A lower bound from overlapping impurity models for a C₈H₈ non-Kekulé diradical with one square in the Hubbard model

The molecule is C₈H₈, with the SMILES [CH2]C(=C)C1=CC=C1[CH2]. Its eight carbons, numbered in that order, have one π orbital each, and the eight bonds are 1–2–3, 4–5–6–7–8, 2–4 and 4–7. The Hamiltonian is H = −t Σ hᵢⱼ + U Σ nᵢ↑nᵢ↓, where hᵢⱼ = Σσ (c†ᵢσ cⱼσ + h.c.) hops along a bond. Here t = 1 and U = 1.5, so energies are in units of t.

We bound E₀, the lowest energy of this finite lattice model with eight π electrons, by writing H as small impurity models plus free electrons.

Bounds are rounded outwards (lower ones down, upper ones up). Gaps and their percentages come from the printed numbers.

The Hückel levels are ±2.321, ±1.479, ±0.651 and 0 (twice), so eight free electrons leave an open shell, with two in the two orbitals at 0. The best determinant found, with Sᶻ = 1, gives −6.362 and a Lanczos vector of spin 1 over 4900 determinants gives E₀ ≤ −6.623. The difference, 0.261, serves as the correlation energy.

Let P be the spin-summed density matrix of free electrons at a temperature τ. For τ = 0.3, the best of seven tried for single atoms, the chemical potential is 0.00 and the occupations, each rounded from its full value, are over 1.99, 1.99, 1.80, 1.00 (×2), 0.20, 0.01 and under 0.01. In P, atom i is tied to just one other orbital, its bath fᵢ ∝ Σ Pᵢⱼcⱼ over j ≠ i. Since 1.5n↑n↓ = 0.75(n − 1)² + 0.75(n − 1), we take from H, for each atom, the two-orbital piece 0.75(nᵢ − 1)² − vΣσ(c†ᵢσfᵢσ + h.c.), with fᵢ normalized. What remains has no interaction, and the lowest energies of all the parts add up to a lower bound, although the fᵢ overlap. A piece's lowest energy is 0.375 − √(0.140625 + 4v²). Below, fᵢ is row i of 100P, rounded and without its smallest entries, for the first of the equivalent atoms; v is tuned; and the slack is the piece's mean in the symmetry-averaged trial state less its bound.

atoms | fᵢ ∝ | v | energy ≥ | slack
1, 3 | 61c₂ − 10c₅ − 5c₇ | 0.15 | −0.1053 | 0.093
2 | 61c₁ + 61c₃ + 45c₄ − 15c₆ − 5c₈ | 1.21 | −2.0739 | 0.049
4 | 50c₅ + 45c₂ + 35c₇ | 0.22 | −0.2032 | 0.127
5 | 60c₆ + 50c₄ − 35c₈ − 10c₁ − 10c₃ | 0.36 | −0.4369 | 0.041
6 | 60c₅ + 41c₇ − 15c₂ | 0.21 | −0.1881 | 0.110
7 | 75c₈ + 41c₆ + 35c₄ − 5c₁ − 5c₃ | 0.5 | −0.6931 | 0.032
8 | 75c₇ − 35c₅ − 5c₂ | 0.3 | −0.3326 | 0.022

The 8 pieces add up to at least −4.1384. H's one-body matrix less theirs has eigenvalues e = ±1.4325, ±0.1333, ±0.0009 and 0 (twice), and the remainder is Σ e(n − 1) over those orbitals. With 8 electrons Σ e(n − 1) is at least −3.134, so E₀ ≥ −3.134 − 4.1384 = −7.2724. The 8 pieces' slacks add up to 0.567, which is 87% of the 0.6494 between this and the upper bound.

With P unrounded, τ sets how far the baths reach. A piece can also be a bond with its baths (orthogonalized to it and each other), any one-body terms and tuned shares of U. Each bound is found and verified in about 0.1 s for atoms and 1.1 s for bonds, and gaps are shares of the correlation energy.

τ | neighbours' share of Σ Pᵢⱼ², i ≠ j | E₀ ≥ from 8 atoms | gap | E₀ ≥ from 8 bonds | gap
0.1 | 90% | −7.285 | 254% | −6.859 | 90%
0.2 | 91% | −7.277 | 251% | −6.853 | 88%
0.3 | 93% | −7.272 | 249% | −6.841 | 84%
0.5 | 97% | −7.311 | 264% | −6.819 | 75%
0.7 | 98% | −7.384 | 292% | −6.808 | 71%
1 | 99% | −7.476 | 327% | −6.809 | 71%
2 | 99.9% | −7.582 | 367% | −6.840 | 83%

At τ = 0.7, the 11 connected triples with their baths (up to six orbitals, 37 s) give E₀ ≥ −6.690, a gap of 26%. Without baths, the bounds and gaps are −8.904 (874%) for atoms, −8.148 (584%) for bonds, −7.602 (375%) for triples and −6.938 (121%) for connected sets of four. At best, −6.690 ≤ E₀ ≤ −6.623. At other U, the best of those temperatures give:

U | best determinant | E₀ ≤ | τ | E₀ ≥ from atoms | gap | τ | E₀ ≥ from bonds | gap
0.5 | −8.0386 | −8.0696 | 0.1 | −8.2917 | 716% | 0.3 | −8.1306 | 197%
1 | −7.188 | −7.309 | 0.2 | −7.751 | 365% | 0.7 | −7.436 | 105%
2 | −5.605 | −6.009 | 0.3 | −6.846 | 207% | 1 | −6.243 | 58%
4 | −3.575 | −4.197 | 0.7 | −5.440 | 200% | 1 | −4.533 | 54%
8 | −1.942 | −2.463 | 2 | −3.580 | 214% | 2 | −2.753 | 56%